Temple and Schur bounds for Cu₅ as an open chain of 5

All 5 sites are Cu²⁺ (s = 1/2). H = Σ J Sᵢ·Sⱼ over 4 bonds (model values, cm⁻¹):
J = 70 on 3–4
J = 60 on 1–2, 2–3, 4–5
Bound E(S), the lowest energy of total spin S, and find the ground state's spin.

Bounds are rounded outwards (lower ones down, upper ones up), and the squared elements w and the terms of Schur's sum are rounded up. Errors and differences come from the printed numbers.

With S(…) summing spins, H is H₀ = 60 S(1,3)·S₂ + 60 S₄·S₅ plus V = 70 S₃·S₄. If S(1,3), S(1,2,3) and S(4,5) have spins a, b and c, H₀ has Kambe's levels ε = −30 a(a+1) + 30 b(b+1) + 30 c(c+1) − 67.5. Also 70 S₃·S₄ ≥ −70×(1/2)×(1/2 + 1) = −52.5.

By Weyl, a sector's nth level is at least its nth ε − 52.5; ρ is this bound for n = 2. Its first Kambe state has ⟨H⟩ = η ≥ E, where each bond of V adds J × projection factors × the dot product of the groups it joins. V's squared elements w to other states follow from 6j symbols, and only nonzero ones are listed. Temple gives E ≥ η − Σw/(ρ − η) if η < ρ. The Schur complement gives E ≥ L if L < ρ and Σ w/(ε − 52.5 − L) ≤ η − L.

S = 1/2, 5 multiplets: (a, b, c) = (1, 1/2, 0) at ε = −105, (0, 1/2, 0) at −45, (1, 1/2, 1) at −45, (0, 1/2, 1) at 15, …
  η = −105 + 0 = −105, and ρ = −97.5.
  To (1, 1/2, 1) at −45: w = 70²×1/12 < 408.4
  To (0, 1/2, 1) at 15: w = 70²×1/16 = 306.25
  To (1, 3/2, 1) at 45: w = 70²×1/24 < 204.2
  Temple: E ≥ −105 − 918.85/7.5 ≥ −227.6, worse than Weyl's −157.5.
  Schur: L = −125.1 works, as 408.4/27.6 + 306.25/87.6 + 204.2/117.6 ≤ 14.8 + 3.5 + 1.74 = 20.04 ≤ 20.1.

S = 3/2, 4 multiplets: (a, b, c) = (1, 1/2, 1) at ε = −45, (1, 3/2, 0) at −15, (0, 1/2, 1) at 15, (1, 3/2, 1) at 45.
  η = −45 + 70×(2/3)×(1/2)×(1/2) = −100/3, between −33.34 and −33.33, and ρ = −67.5.
  To (1, 3/2, 0) at −15: w = 70²×1/48 < 102.1
  To (0, 1/2, 1) at 15: w = 70²×1/48 < 102.1
  To (1, 3/2, 1) at 45: w = 70²×5/144 < 170.2
  Temple fails, as η ≥ ρ.
  Schur: L = −70.8 works, as 102.1/3.3 + 102.1/33.3 + 170.2/63.3 ≤ 30.94 + 3.07 + 2.69 = 36.7 ≤ 37.46.

Diagonalization certifies −119.84 ≤ E(1/2) ≤ −119.83. Errors from that upper end, relative to η − E ≈ −105 + 119.83 = 14.83, with Schur and Ritz keeping the lowest Kambe states exactly:
  Weyl: ≥ −157.5 (254%)
  Temple: ≥ −227.6 (727%)
  1 state: ≥ −125.1 (36%), ≤ −105 (100%)
  3 states: ≥ −122.3 (17%), ≤ −114.7 (35%)
  4 states: ≥ −119.99 (1.1%), ≤ −119.21 (4.2%)

For other spins Weyl gives E(5/2) ≥ −7.5 from (1, 3/2, 1). So S = 1/2 is lowest, by between −70.8 + 119.83 = 49.03 and −33.33 + 119.84 = 86.51 cm⁻¹.